Anticommuting sets for a compass model in a field on a graph of five sites and six bonds

Each site has a spin ½ with Pauli matrices X, Y, Z, and a string is a product of these. Enclose the lowest eigenvalue E₀ of
  (a) H = −Y₁Y₂ − X₁X₃ − Z₂Z₃ − 4X₂X₄ − 4Y₃Y₄ − 4Z₄Z₅ − Y₁ − 2Y₂ − 2Y₃ − Y₄ − Y₅
  (b) H = −2Z₁Z₂ − 2X₁X₃ + 3X₂X₃ − 3Y₂Y₄ − 3Z₃Z₄ − 3X₄X₅ − Y₁ − Y₂ − Y₃ − 2Y₄ − 2Y₅

Bounds are rounded outwards (lower ones down, upper ones up). Percentages come from the rounded numbers as printed.

(a) Giving each term its own lowest eigenvalue, E₀ ≥ −22. These terms anticommute:
  Y₁Y₂ with X₁X₃, Z₂Z₃, X₂X₄
  X₁X₃ with Z₂Z₃, Y₃Y₄, Y₁, Y₃
  Z₂Z₃ with X₂X₄, Y₃Y₄, Y₂, Y₃
  X₂X₄ with Y₃Y₄, Z₄Z₅, Y₂, Y₄
  Y₃Y₄ with Z₄Z₅
  Z₄Z₅ with Y₄, Y₅
A sum Σ aP of mutually anticommuting strings squares to Σ a², so it is at least −√(Σ a²). Splitting the terms into such groups,
  −X₁X₃ − Z₂Z₃ − 2Y₃ ≥ −√(1 + 1 + 4) = −√6
  −4X₂X₄ − 4Y₃Y₄ − 4Z₄Z₅ ≥ −√(16 + 16 + 16) = −4√3
  −Y₁ − 2Y₂ − Y₁Y₂ − Y₄ − Y₅ ≥ −6 (term by term)
and E₀ ≥ −6 − 4√3 − √6 ≥ −15.3777.

Putting a = ⟨P⟩ gives Σ⟨P⟩² ≤ 1 on any such set. These inequalities can be added with weights, even where the sets overlap. The weighted sets
  1 × {X₁X₃, Y₁}
  2 × {X₁X₃, Z₂Z₃, Y₃}
  1 × {Y₁Y₂, Z₂Z₃, X₂X₄}
  2 × {Z₂Z₃, X₂X₄, Y₂}
  5 × {X₂X₄, Y₃Y₄, Z₄Z₅}
  1 × {X₂X₄, Z₄Z₅, Y₄}
  1 × {Z₄Z₅, Y₅}
add up to ⟨Y₁Y₂⟩² + 3⟨X₁X₃⟩² + 5⟨Z₂Z₃⟩² + 9⟨X₂X₄⟩² + 5⟨Y₃Y₄⟩² + 7⟨Z₄Z₅⟩² + ⟨Y₁⟩² + 2⟨Y₂⟩² + 2⟨Y₃⟩² + ⟨Y₄⟩² + ⟨Y₅⟩² ≤ 13. By Cauchy–Schwarz, with each squared coupling divided by its coefficient in that sum,
  ⟨H⟩² ≤ 13·(1 + 1/3 + 1/5 + 16/9 + 16/5 + 16/7 + 1 + 4/2 + 4/2 + 1 + 1) = 64688/315,
so E₀ ≥ −14.3304.

For an upper bound, start from the state with Y₁ = Y₂ = Y₃ = Y₄ = Y₅ = 1. With c = cos θ and s = sin θ, U = exp(iθG/2) has U†PU = cP + i·sPG if P anticommutes with G. Apply U in turn for
  G = Z₄X₅, c₁ = 4/5, s₁ = −3/5
  G = Z₂X₄, c₂ = 12/13, s₂ = 5/13
Only products of the fixed strings have nonzero means in the starting state, so ⟨Y₁Y₂⟩ = ⟨Y₂⟩ = c₂ = 12/13, ⟨X₁X₃⟩ = ⟨Z₂Z₃⟩ = 0, ⟨X₂X₄⟩ = s₂ = 5/13, ⟨Y₃Y₄⟩ = ⟨Y₄⟩ = c₁c₂ = 48/65, ⟨Z₄Z₅⟩ = −s₁c₂ = 36/65, ⟨Y₁⟩ = ⟨Y₃⟩ = 1, ⟨Y₅⟩ = c₁ = 4/5. This gives ⟨H⟩ = −12/13 − 4·(5/13) − 4·(48/65) − 4·(36/65) − 1 − 2·(12/13) − 2 − 48/65 − 4/5 = −911/65 ≤ −14.0153.

Hence −14.3304 ≤ E₀ ≤ −14.0153, a gap of 2.2% of the trial energy's depth below the spectrum's mean (at 0). Numerically (uncertified) E₀ ≈ −14.1743, so the upper bound has 50% of the slack. In the numerical ground state the sets have Σ⟨P⟩² ≈ 1.00, 1.00, 0.98, 0.99, 0.99, 1.00, 0.97. Equality in the bound would need, among other things, ⟨Y₄⟩ ≈ 0.91, ⟨X₁X₃⟩ ≈ 0.30 and ⟨Y₅⟩ ≈ 0.91, where that state has 0.76, 0.16 and 0.84.

(b) Term by term, E₀ ≥ −23. These terms anticommute:
  Z₁Z₂ with X₁X₃, X₂X₃, Y₂Y₄, Y₁, Y₂
  X₁X₃ with Z₃Z₄, Y₁, Y₃
  X₂X₃ with Y₂Y₄, Z₃Z₄, Y₂, Y₃
  Y₂Y₄ with Z₃Z₄, X₄X₅
  Z₃Z₄ with X₄X₅, Y₃, Y₄
  X₄X₅ with Y₄, Y₅
Grouping the terms,
  −Y₁ − 2Z₁Z₂ − 2X₁X₃ ≥ −√(1 + 4 + 4) = −3
  3X₂X₃ − 3Z₃Z₄ − 3Y₂Y₄ ≥ −√(9 + 9 + 9) = −3√3
  −3X₄X₅ − 2Y₅ ≥ −√(9 + 4) = −√13
  −Y₂ − Y₃ − 2Y₄ ≥ −4 (term by term)
and E₀ ≥ −7 − 3√3 − √13 ≥ −15.8018.

The weighted sets
  2 × {Z₁Z₂, X₁X₃, Y₁}
  2 × {Z₁Z₂, X₂X₃, Y₂}
  2 × {X₁X₃, Z₃Z₄, Y₃}
  2 × {Z₁Z₂, X₂X₃, Y₂Y₄}
  3 × {X₂X₃, Y₂Y₄, Z₃Z₄}
  4 × {Z₃Z₄, X₄X₅, Y₄}
  3 × {X₄X₅, Y₅}
add up to 6⟨Z₁Z₂⟩² + 4⟨X₁X₃⟩² + 7⟨X₂X₃⟩² + 5⟨Y₂Y₄⟩² + 9⟨Z₃Z₄⟩² + 7⟨X₄X₅⟩² + 2⟨Y₁⟩² + 2⟨Y₂⟩² + 2⟨Y₃⟩² + 4⟨Y₄⟩² + 3⟨Y₅⟩² ≤ 18. By Cauchy–Schwarz,
  ⟨H⟩² ≤ 18·(4/6 + 4/4 + 9/7 + 9/5 + 9/9 + 9/7 + 1/2 + 1/2 + 1/2 + 4/4 + 4/3) = 6849/35,
so E₀ ≥ −13.9888.

For an upper bound, start from the state with Y₁ = Y₂ = Y₃ = Y₄ = Y₅ = 1. Apply U in turn for
  G = Z₁X₃, c₁ = 21/29, s₁ = 20/29
  G = X₁Z₂, c₂ = 4/5, s₂ = −3/5
  G = Z₄X₅, c₃ = 12/13, s₃ = 5/13
  G = Z₃X₄, c₄ = 12/13, s₄ = −5/13
Then ⟨Z₁Z₂⟩ = −c₁s₂ = 63/145, ⟨X₁X₃⟩ = s₁c₄ = 240/377, ⟨X₂X₃⟩ = s₁s₂c₄ = −144/377, ⟨Y₂Y₄⟩ = c₂c₃c₄ = 576/845, ⟨Z₃Z₄⟩ = −c₃s₄ = 60/169, ⟨X₄X₅⟩ = s₃ = 5/13, ⟨Y₁⟩ = c₁c₂ = 84/145, ⟨Y₂⟩ = c₂ = 4/5, ⟨Y₃⟩ = c₁c₄ = 252/377, ⟨Y₄⟩ = c₃c₄ = 144/169, ⟨Y₅⟩ = c₃ = 12/13. This gives ⟨H⟩ = −2·(63/145) − 2·(240/377) + 3·(−144/377) − 3·(576/845) − 3·(60/169) − 3·(5/13) − 84/145 − 4/5 − 252/377 − 2·(144/169) − 2·(12/13) ≤ −13.1500.

Hence −13.9888 ≤ E₀ ≤ −13.1500, a gap of 6.4% of the trial energy's depth below the spectrum's mean (at 0). Numerically E₀ ≈ −13.3679, so the lower bound has 74% of the slack. In the ground state the sets have Σ⟨P⟩² ≈ 0.96, 0.97, 0.96, 0.85, 0.83, 0.97, 0.98. Equality in the bound would need, among other things, ⟨X₄X₅⟩ ≈ 0.55, ⟨Y₂Y₄⟩ ≈ 0.77 and ⟨Z₃Z₄⟩ ≈ 0.43, where that state has 0.43, 0.65 and 0.35.